Bounds on the spin states of a dimer of σ-bonded four-orbital ions with 11 electrons

The cluster has eight orbitals and 11 electrons, with model parameters in eV:
- ions A and B: orbitals σ, a, b and c at ε = 0; U = 2, J = 0.3
Each atom has Σ εᵢnᵢ + U Σ nᵢ↑nᵢ↓, plus Kanamori's (U − 5J/2)nᵢnⱼ − 2J Sᵢ·Sⱼ + J(c†ᵢ↑c†ᵢ↓cⱼ↓cⱼ↑ + h.c.) for each pair of its orbitals. The hopping −t Σσ (c†ᵢσ cⱼσ + h.c.) has t = 0.8 for A(σ)–B(σ).

E(S) is this finite model's lowest energy with total spin S, measured from 32.9 eV, the rounded minimum without hopping. Which spin is lowest, and how much of the Hilbert space does a proof need?

Bounds are rounded outwards (lower ones down, upper ones up, after a tiny safety margin that can shift even round values). Unless stated otherwise, differences and percentages come from the printed numbers, and those marked ≤ are rounded up.

Write n(s) for an atom with n electrons and spin s. The atomic multiplets used below are
- A and B: 4(1) at 7.8 and 8.4; 4(0) at 8.4 and 9; 5(3/2) at 12.8; 5(1/2) at 13.7 and 14.6; 6(1) at 20.1; 6(0) at 20.7; 7(1/2) at 28.5

Sort the states of spin S into classes by the multiplet on each atom, merging classes that differ by a symmetry of the bond pattern. If a state's parts have lengths xₖ, then ⟨H⟩ ≥ Σ fₖxₖ² − 2Σ τₖₗxₖxₗ, where fₖ is class k's atomic energy and τₖₗ, for l < k, is the norm of the hopping between two classes. So this comparison matrix's lowest eigenvalue bounds E(S) from below. H also conserves the parity of the electron count in each of {A(σ), B(σ)}, A(a), A(b), A(c), B(a), B(b) and B(c), so each parity sector can have its own matrix, and E(S) is at least the least of their bounds. Numerically a lowest state lies in (even, odd, odd, even, odd, even, even) for S = 1/2, (odd, odd, even, odd, even, odd, odd) for S = 3/2 and (odd, odd, even, odd, odd, even, odd) for S = 5/2. There the matrix has nine classes for S = 1/2, three classes for S = 3/2 and one class for S = 5/2. Hopping within a class lowers f by the amount shown.

class | A B | f | τ to earlier rows, S = 1/2 | τ to earlier rows, S = 3/2 | τ to earlier rows, S = 5/2 | x² at the bound, S = 5/2 | true weight
1 | 6(1) 5(3/2) | 0 | – | 0.533 within | 0.800 within | 1.000 | 1.000
2 | 6(0) 5(3/2) | 0.6 | no such state | – | no such state | – | –
3 | 6(1) 5(1/2) | 0.9 | 0.754 to 1, 0.267 within | 0.596 to 1, 0.800 to 2, 0.533 within | no such state | – | –
4 | 6(0) 5(1/2) | 1.5 | 0.800 to 3, 0.462 within | no such state | no such state | – | –
5 | 6(1) 5(1/2) | 1.8 | 0.533 to 1, 0.189 to 3, 0.327 to 4 | no such state | no such state | – | –
6 | 6(0) 5(1/2) | 2.4 | 0.566 to 3, 0.327 to 4 | no such state | no such state | – | –
7 | 7(1/2) 4(1) | 3.4 | 0.653 to 1, 0.231 to 3, 0.400 to 4 | no such state | no such state | – | –
8 | 7(1/2) 4(0) | 4 | 0.693 to 3, 0.400 to 4 | no such state | no such state | – | –
9 | 7(1/2) 4(1) | 4 | 0.653 to 1, 0.231 to 3, 0.400 to 4 | no such state | no such state | – | –
10 | 7(1/2) 4(0) | 4.6 | 0.693 to 3, 0.400 to 4 | no such state | no such state | – | –

With their entries unrounded, the matrices' lowest eigenvalues are at least −1.1663, −0.9352 and −0.8001. Next, keep all states below a cut in f. Alone they give an upper bound. Keeping their coupling to the rest, whose own block is replaced by floors from its comparison matrix, gives a lower bound. For S = 5/2 the cuts keep 48, 56 and 56 of 56 states. The last row is a verified diagonalization, and the others took 6.2 s in all.

method | E(1/2) | E(3/2) | E(5/2)
classes by charge alone | ≥ −0.898 | ≥ −1.104 | ≥ −1.001
classes by multiplet | ≥ −1.749 | ≥ −1.665 | ≥ −1.001
classes by multiplet and parity | ≥ −1.167 | ≥ −0.936 | ≥ −0.801
cut at 1 eV | [−0.811, −0.590] | [−0.701, −0.699] | [−0.801, −0.799]
cut at 3 eV | [−0.764, −0.590] | [−0.701, −0.699] | [−0.801, −0.799]
cut at 6 eV | [−0.764, −0.763] | [−0.701, −0.699] | [−0.801, −0.799]
all states | [−0.7636, −0.7635] | [−0.7001, −0.6999] | [−0.8001, −0.7999]

For S = 5/2 the multiplet bound in the sector shown is tight to 10⁻⁶ eV before rounding. Finer classes needn't help: for S = 1/2 and 3/2, splitting the charge classes by multiplet lowers the bound. The ground state is a sextet, and the doublet is 36.3 to 36.6 meV higher. Given its upper bound, the rows down to the cut at 3 eV already exclude the other spins shown. Comparing the bounds by multiplet and parity with each other would wrongly favour S = 1/2.

With every hopping scaled, the bound by multiplet and parity and a numerical eigenvector give these brackets.

factor | E(1/2) | E(3/2) | E(5/2) | width/|E(5/2)|
0.25 | [−0.1058, −0.0999] | [−0.1588, −0.1520] | [−0.20001, −0.19999] | ≤0.02%
0.5 | [−0.305, −0.244] | [−0.373, −0.326] | [−0.40001, −0.39999] | ≤0.01%
1.5 | [−2.239, −1.418] | [−1.767, −1.362] | [−1.20001, −1.19999] | ≤0.01%
2 | [−3.378, −2.129] | [−2.651, −2.084] | [−1.60001, −1.59999] | ≤0.01%